LiB⁷⁺ at a bond length of 0.3: bounding the mean square of z from both sides by a moment bootstrap

An electron moves around two fixed nuclei on the z axis: A, of charge 5, at z = −0.15, and B, of charge 3, at z = 0.15. The boron nucleus is A, not B. The electron's distances are a from A and b from B. E is the ground-state energy. In atomic units, without the constant Coulomb energy between A and B,
  H = −∇²/2 + V, with V = −5/a − 3/b.
Take it as known from a trial state that E ≤ −22.5061. The trial state's other means are not bounds, however. The task is to bound the mean square of z in the exact state, without a basis set.

Use the prolate spheroidal coordinates λ = 10(a + b)/3 and μ = 10(a − b)/3, and let p = λ² − μ², so that λ ≥ 1, −1 ≤ μ ≤ 1 and V = 40μ/(3p) − 160λ/(3p). The lowest state is unique and has no nodes, so it is a function of λ and μ. With Δ = ∇²,
  |∇λ|² = 400(λ² − 1)/(9p), |∇μ|² = 400(1 − μ²)/(9p), ∇λ·∇μ = 0, Δλ = 800λ/(9p), Δμ = −800μ/(9p).
The quantity to bound is the mean of O = 9λ²μ²/400. In the trial state, which comes from a large variational calculation, this mean is about 0.039 (computed).

Let ψ be the lowest state, ⟨X⟩ the mean of X with weight |ψ|², and g = ∇ ln ψ. For any function f, ⟨f(H − E)⟩ = 0, which after integrating by parts reads
  ⟨f|g|²/2 + f(V − E) − Δf/4⟩ = 0.
For any vector field Y, integrating by parts gives
  ⟨Y·g + div Y/2⟩ = 0,
where div(h∇v) = ∇h·∇v + hΔv. Here Y and ∇f must stay bounded near the charges, have no jumps, and grow at most like a power, so that no boundary term is left. The bootstrap keeps a few of these identities, forgets that they come from a wave function, and allows any probability distribution of the configuration and of g that satisfies them. The bound is the most extreme mean of any allowed distribution. An identity that this distribution already satisfies can't improve it alone. One that it violates may not either, if other distributions tie with it. To prove a bound, add the identities with multipliers, so that f and Y become sums. Completing the square in g gives
  ⟨f(V − E) − Δf/4 + div Y/2 − |Y|²/(2f)⟩ ≤ 0, provided that f ≥ 0.
As f ≥ 0, this stays true with E raised to −22.5061. Call the function in these brackets U. Then if O + U ≥ C everywhere, ⟨O⟩ ≥ C, and if O − U ≤ C everywhere, ⟨O⟩ ≤ C. “Proved” means that this was verified rigorously for all configurations by Bernstein subdivision. Proved bounds are rounded outwards. Limits are for ε → 0⁺, and a vanishing probability can still add to a mean that is large there. The distributions are rounded, so they meet even the kept identities only to within about 3% of their terms.

Each round scans a list of 26 simple identities for single additions, taking each f with its matching Y. It also looks for groups, by adding all the identities up to some degree and, if they gain, dropping the least useful in turn. It sets aside additions that gain too little, are numerically doubtful, or would bring more than 6 new identities or 14 in all. Of the rest it keeps the one with the largest estimate of ln(old gap/new gap)/(n + 1), even if another has a better bound. Here n is the number of identities added, and the gap is to the trial state's mean of O. Any other additions shown are picked afterwards, and only if their bounds are worse and don't nearly tie. The tests on the distributions also come afterwards, and play no part in the choice.

First the lower bound. Start with (1) and (2):
  (1) f = 1: ⟨|g|²⟩/2 + 40⟨μ/p⟩/3 − 160⟨λ/p⟩/3 − E = 0.
  (2) Y = ∇λ: ⟨∇λ·g⟩ + 400⟨λ/p⟩/9 = 0.
These alone give nothing beyond the range of O itself (computed).

Round 1. Some of the candidate identities:
  (3) Y = ∇μ: ⟨∇μ·g⟩ − 400⟨μ/p⟩/9 = 0.
  (4) Y = μ∇μ: ⟨μ∇μ·g⟩ + 200⟨1/p⟩/9 − 200⟨μ²/p⟩/3 = 0.
  (5) f = λ: ⟨λ|g|²⟩/2 − 200⟨λ/p⟩/9 − 160⟨λ²/p⟩/3 + 40⟨λμ/p⟩/3 − E⟨λ⟩ = 0.
  (6) Y = μ²∇λ: ⟨μ²∇λ·g⟩ + 400⟨λμ²/p⟩/9 = 0.
  (7) f = λ²: ⟨λ²|g|²⟩/2 + 200⟨1/p⟩/9 − 200⟨λ²/p⟩/3 − 160⟨λ³/p⟩/3 + 40⟨λ²μ/p⟩/3 − E⟨λ²⟩ = 0.
  (8) Y = μ²∇μ: ⟨μ²∇μ·g⟩ + 400⟨μ/p⟩/9 − 800⟨μ³/p⟩/9 = 0.
  (9) Y = μ∇λ: ⟨μ∇λ·g⟩ + 400⟨λμ/p⟩/9 = 0.
Adding identities to those kept so far would give (computed):
  (3), (4), (5), (6), (7) and (8): ⟨O⟩ ≥ 0.020
  (9): no gain (meaning under about 1% of what is left to gain)
  (3): no gain
Keep (3), (4), (5), (6), (7) and (8). Leaving one of them out would give, for example (computed):
  (3), (4), (5), (6) and (7) alone: ⟨O⟩ ≥ 0.016
  (3), (4), (5), (6) and (8) alone: ⟨O⟩ ≥ 0.010
With f = 0.108 − 0.0078λ + 0.001λ² and Y = (0.0874 + 0.006μ²)∇λ + (0.034 − 0.027μ − 0.005μ²)∇μ, ⟨O⟩ ≥ 0.0198 is proved.
The allowed distribution with the smallest ⟨O⟩ is about this one (computed), which no wave function has:
  probability 0.38 at λ = 1.27, μ = −0.26 (0.15 from A), with g = −0.881∇λ − 0.408∇μ
  probability 0.31 at λ = 3.25, μ = 0.03 (0.48 from B), with g = −0.938∇λ − 0.356∇μ
  probability 0.18 at λ = 1.96, μ = 0.91 (0.16 from B), with g = −0.957∇λ − 0.055∇μ
  probability 0.13 at λ = 1.53, μ = −1 (on the axis, 0.080 from A), with g = −0.949∇λ − 0.569∇μ

Round 2. Some of the candidate identities, tested on this distribution with E = −22.5061:
  (10) Y = λμ²∇λ: ⟨λμ²∇λ·g⟩ + 200⟨λ²μ²/p⟩/3 − 200⟨μ²/p⟩/9 = 0.
    Here the left side is −20.6 + 29.6 − 3.6 ≈ 5.4.
  (11) f = μ: ⟨μ|g|²⟩/2 + 200⟨μ/p⟩/9 − 160⟨λμ/p⟩/3 + 40⟨μ²/p⟩/3 − E⟨μ⟩ = 0.
    Here the left side is −0.19 − 2.35 + 6.41 + 2.17 − 1.25 ≈ 4.79.
  (9) as above.
    Here the left side is 0.10 − 5.34 ≈ −5.24.
  (12) Y = λμ∇λ: ⟨λμ∇λ·g⟩ + 200⟨λ²μ/p⟩/3 − 200⟨μ/p⟩/9 = 0.
    Here the left side is −3.68 − 7.46 + 2.35 ≈ −8.79.
  (13) f = λμ²: ⟨λμ²|g|²⟩/2 − 200⟨λ/p⟩/9 + 400⟨λμ²/p⟩/9 − 160⟨λ²μ²/p⟩/3 + 40⟨λμ³/p⟩/3 − E⟨λμ²⟩ = 0.
    Here the left side is 9.9 − 15.0 + 11.8 − 23.7 − 0.9 + 11.8 ≈ −6.1.
Adding identities to those kept so far would give (computed):
  (10): ⟨O⟩ ≥ 0.0259
  (9) and (11): ⟨O⟩ ≥ 0.0214
  (9): ⟨O⟩ ≥ 0.0214
  (12): ⟨O⟩ ≥ 0.0219
  (10) and (13): ⟨O⟩ ≥ 0.0293
Keep (10) and (13). With f = 0.03713 − 0.0018λ + 0.0002λ² − 0.002λμ² and Y = (0.0311 + 0.0001μ² + 0.0001λμ²)∇λ + (0.0115 − 0.0102μ − 0.0024μ²)∇μ, ⟨O⟩ ≥ 0.029 is proved.
The allowed distribution with the smallest ⟨O⟩ is about this one (computed), which no wave function has:
  probability 0.4 at λ = 1.6, μ = 0.33 (0.19 from B), with g = −0.905∇λ − 0.23∇μ
  probability 0.28 at λ = 1.32, μ = −0.7 (0.093 from A), with g = −0.923∇λ − 0.517∇μ
  probability 0.18 at λ = 3.5, μ = 0 (in the midplane), with g = −0.934∇λ − 0.346∇μ
  probability 0.14 at λ = 2.6, μ = 1 (on the axis, 0.24 from B), with g = −1.1∇λ + 0.038∇μ
  probability 0.038ε at λ = 1, μ = ε − 1 (at A), with g = −0.933∇λ − 0.576∇μ

Round 3. Some of the candidate identities, tested on this distribution with E = −22.5061:
  (14) Y = λ∇λ: ⟨λ∇λ·g⟩ + 200⟨λ²/p⟩/3 − 200⟨1/p⟩/9 = 0.
    Here the left side is −67.2 + 78.0 − 9.9 ≈ 0.9.
  (15) Y = λ∇μ: ⟨λ∇μ·g⟩ − 400⟨λμ/p⟩/9 = 0.
    Here the left side is −6.63 + 3.39 ≈ −3.24.
  (11) as above.
    Here the left side is 2.68 − 2.16 + 4.07 + 2.28 + 1.71 ≈ 8.58.
  (9) as above.
    Here the left side is −5.46 − 3.39 ≈ −8.85.
Adding identities to those kept so far would give (computed):
  (14): ⟨O⟩ ≥ 0.0308
  (15): ⟨O⟩ ≥ 0.0310
  (9) and (11): ⟨O⟩ ≥ 0.0307
  (9): ⟨O⟩ ≥ 0.0307
Keep (15). With f = 0.03737 − 0.00179λ + 0.0002λ² − 0.0017λμ² and Y = (0.03133 − 0.0003μ² + 0.0007λμ²)∇λ + (0.0127 − 0.0007λ − 0.0096μ − 0.002μ²)∇μ, ⟨O⟩ ≥ 0.0307 is proved.
The allowed distribution with the smallest ⟨O⟩ is about this one (computed), which no wave function has:
  probability 0.396 at λ = 1.44, μ = −0.57 (0.13 from A), with g = −0.917∇λ − 0.48∇μ
  probability 0.24 at λ = 1.4, μ = 0.56 (0.13 from B), with g = −0.914∇λ − 0.17∇μ
  probability 0.23 at λ = 3.3, μ = 0 (in the midplane), with g = −0.931∇λ − 0.309∇μ
  probability 0.12 at λ = 2.7, μ = −1 (on the axis, 0.26 from A), with g = −1.12∇λ − 0.626∇μ
  probability 0.014 at λ = 2.7, μ = 1 (on the axis, 0.26 from B), with g = −1.12∇λ + 0.027∇μ
  probability 0.059ε at λ = 1, μ = ε − 1 (at A), with g = −0.931∇λ − 0.575∇μ

Round 4. Some of the candidate identities, tested on this distribution with E = −22.5061:
  (16) Y = λ²∇μ: ⟨λ²∇μ·g⟩ − 400⟨λ²μ/p⟩/9 = 0.
    Here the left side is −11.4 + 11.6 ≈ 0.2.
  (17) Y = μ³∇μ: ⟨μ³∇μ·g⟩ + 200⟨μ²/p⟩/3 − 1000⟨μ⁴/p⟩/9 = 0.
    Here the left side is 0.5 + 11.3 − 9.9 ≈ 1.9.
  (14) as above.
    Here the left side is −68.8 + 78.0 − 9.9 ≈ −0.7.
  (9) as above.
    Here the left side is 7.74 − 6.52 ≈ 1.22.
  (11) as above.
    Here the left side is −4.50 − 2.08 + 7.82 + 2.27 − 4.44 ≈ −0.93.
Adding identities to those kept so far would give (computed):
  (16): no gain
  (17): ⟨O⟩ ≥ 0.0325
  (14): no gain
  (9): ⟨O⟩ ≥ 0.0312
  (9) and (11): ⟨O⟩ ≥ 0.0314
Keep (17). With f = 0.04365 − 0.0024λ + 0.0003λ² − 0.0042λμ² and Y = (0.03669 − 0.00235μ² − 0.0016λμ²)∇λ + (0.01567 − 0.0014λ − 0.0151μ − 0.0034μ² + 0.0014μ³)∇μ, ⟨O⟩ ≥ 0.0323 is proved.

Now the upper bound. Start with (1) and (2).
No bound is found with these alone, so the search first adds (18) and (19):
  (18) f = λ³: ⟨λ³|g|²⟩/2 + 200⟨λ/p⟩/3 − 400⟨λ³/p⟩/3 − 160⟨λ⁴/p⟩/3 + 40⟨λ³μ/p⟩/3 − E⟨λ³⟩ = 0.
  (19) Y = λ³∇λ: ⟨λ³∇λ·g⟩ + 1000⟨λ⁴/p⟩/9 − 200⟨λ²/p⟩/3 = 0.
With f = 0.0005λ³ − 0.0004 and Y = (0.0006 + 0.0004λ³)∇λ, ⟨O⟩ ≤ 0.196 is proved.

Round 1. Some of the candidate identities:
  (20) Y = λ²μ∇μ: ⟨λ²μ∇μ·g⟩ + 200⟨λ²/p⟩/9 − 200⟨λ²μ²/p⟩/3 = 0.
Adding identities to those kept so far would give (computed):
  (14): ⟨O⟩ ≤ 0.165
  (20): ⟨O⟩ ≤ 0.087
  (3): no gain
  (4): ⟨O⟩ ≤ 0.148
Keep (20). With f = 0.0017 + 0.00045λ³ and Y = (0.0017 + 0.0004λ³)∇λ − 0.002λ²μ∇μ, ⟨O⟩ ≤ 0.088 is proved.
The allowed distribution with the largest ⟨O⟩ is about this one (computed), which no wave function has:
  probability 0.732 at λ = 1.66, μ = −0.6 (0.16 from A), with g = −0.939∇λ − 0.88∇μ
  probability 0.22 at λ = 3.74, μ = −1 (on the axis, 0.41 from A), with g = −0.896∇λ − 1.11∇μ
  probability 0.048 at λ = 1, μ = −0.78 (between A and B, 0.033 from A), with g = −0.977∇λ − 0.726∇μ

Round 2. Some of the candidate identities, tested on this distribution with E = −22.5061:
  (15) as above.
    Here the left side is −14.2 + 20.6 ≈ 6.4.
  (11) as above.
    Here the left side is −12.7 − 6.6 + 24.7 + 2.7 − 15.7 ≈ −7.6.
  (3) as above.
    Here the left side is −9.2 + 13.2 ≈ 4.0.
Adding identities to those kept so far would give (computed):
  (15): ⟨O⟩ ≤ 0.079
  (3) and (11): ⟨O⟩ ≤ 0.076
Keep (3) and (11). Leaving one of them out would give, for example (computed):
  (11) alone: ⟨O⟩ ≤ 0.081
  (3) alone: ⟨O⟩ ≤ 0.082
With f = 0.00466 − 0.0007μ + 0.00043λ³ and Y = (0.0045 + 0.0004λ³)∇λ + (0.002 − 0.0021λ²μ)∇μ, ⟨O⟩ ≤ 0.077 is proved.
The allowed distribution with the largest ⟨O⟩ is about this one (computed), which no wave function has:
  probability 0.808 at λ = 1.64, μ = −0.56 (0.16 from A), with g = −0.902∇λ − 0.743∇μ
  probability 0.14 at λ = 3.65, μ = 1 (on the axis, 0.40 from B), with g = −0.963∇λ + 1.04∇μ
  probability 0.048 at λ = 4, μ = −1 (on the axis, 0.45 from A), with g = −0.915∇λ − 1.08∇μ
  probability 0.004 at λ = 1, μ = −0.95 (between A and B, 0.0075 from A), with g = −0.851∇λ − 0.694∇μ
  probability 0.092ε at λ = 1 + ε, μ = 1 (at B), with g = −1.12∇λ + 0.023∇μ

Round 3. Some of the candidate identities, tested on this distribution with E = −22.5061:
  (4) as above.
    Here the left side is 4.4 + 9.8 − 13.6 ≈ 0.6.
  (21) f = μ²: ⟨μ²|g|²⟩/2 − 200⟨1/p⟩/9 + 200⟨μ²/p⟩/3 − 160⟨λμ²/p⟩/3 + 40⟨μ³/p⟩/3 − E⟨μ²⟩ = 0.
    Here the left side is 8.0 − 9.8 + 13.6 − 16.7 − 0.5 + 10.0 ≈ 4.6.
  (22) Y = λμ∇μ: ⟨λμ∇μ·g⟩ + 200⟨λ/p⟩/9 − 200⟨λμ²/p⟩/3 = 0.
    Here the left side is 7.2 + 15.5 − 20.8 ≈ 1.9.
  (12) as above.
    Here the left side is 7.1 − 27.0 + 3.9 ≈ −16.0.
  (5) as above.
    Here the left side is 35.9 − 15.5 − 64.2 − 3.7 + 45.7 ≈ −1.8.
  (14) as above.
    Here the left side is −67.5 + 80.3 − 9.8 ≈ 3.0.
Adding identities to those kept so far would give (computed):
  (4), (21) and (22): ⟨O⟩ ≤ 0.055
  (12): ⟨O⟩ ≤ 0.073
  (5) and (14): ⟨O⟩ ≤ 0.074
  (14): ⟨O⟩ ≤ 0.075
  (4): no gain
Keep (4), (21) and (22). Leaving one of them out would give, for example (computed):
  (4) and (21) alone: ⟨O⟩ ≤ 0.070
  (4) and (22) alone: ⟨O⟩ ≤ 0.062
With f = 0.00634 − 0.0007μ + 0.002μ² + 0.000322λ³ and Y = (0.0067 + 0.0003λ³)∇λ + (0.003 − 0.012μ + 0.015λμ − 0.0059λ²μ)∇μ, ⟨O⟩ ≤ 0.0561 is proved.
The allowed distribution with the largest ⟨O⟩ is about this one (computed), which no wave function has:
  probability 0.633 at λ = 2.03, μ = −0.47 (0.23 from A), with g = −0.939∇λ − 0.587∇μ
  probability 0.11 at λ = 1, μ = −0.14 (between A and B, 0.13 from A), with g = −1.03∇λ − 0.501∇μ
  probability 0.11 at λ = 1.59, μ = 0.82 (0.12 from B), with g = −0.941∇λ − 0.058∇μ
  probability 0.083 at λ = 1.4, μ = −1 (on the axis, 0.060 from A), with g = −0.758∇λ − 0.561∇μ
  probability 0.046 at λ = 4.9, μ = 1 (on the axis, 0.59 from B), with g = −0.922∇λ + 1.69∇μ
  probability 0.015 at λ = 5.3, μ = −1 (on the axis, 0.65 from A), with g = −0.901∇λ − 1.78∇μ
  probability 0.003 at λ = 1.5, μ = 1 (on the axis, 0.075 from B), with g = −0.884∇λ − 0.026∇μ

Round 4. Some of the candidate identities, tested on this distribution with E = −22.5061:
  (5) as above.
    Here the left side is 32.8 − 15.0 − 62.4 − 2.7 + 44.9 ≈ −2.4.
  (23) f = μ³: ⟨μ³|g|²⟩/2 − 200⟨μ/p⟩/3 + 400⟨μ³/p⟩/3 − 160⟨λμ³/p⟩/3 + 40⟨μ⁴/p⟩/3 − E⟨μ³⟩ = 0.
    Here the left side is −0.56 + 8.40 − 8.95 + 4.97 + 1.68 − 1.22 ≈ 4.32.
  (8) as above.
    Here the left side is −0.81 − 5.60 + 5.96 ≈ −0.45.
  (14) as above.
    Here the left side is −65.4 + 78.0 − 9.4 ≈ 3.2.
Adding identities to those kept so far would give (computed):
  (5) and (23): ⟨O⟩ ≤ 0.0520
  (8): no gain
  (5) and (14): ⟨O⟩ ≤ 0.0544
Keep (5) and (23). Leaving one of them out would give, for example (computed):
  (5) alone: ⟨O⟩ ≤ 0.0544
  (23) alone: ⟨O⟩ ≤ 0.0549
With f = 0.03168 − 0.0015λ − 0.0009μ + 0.003μ² + 0.000374λ³ + 0.0009μ³ and Y = (0.0279 + 0.00033λ³)∇λ + (0.011 − 0.021μ + 0.018λμ − 0.00666λ²μ)∇μ, ⟨O⟩ ≤ 0.0525 is proved.

Together, 0.0323 ≤ ⟨O⟩ ≤ 0.0525.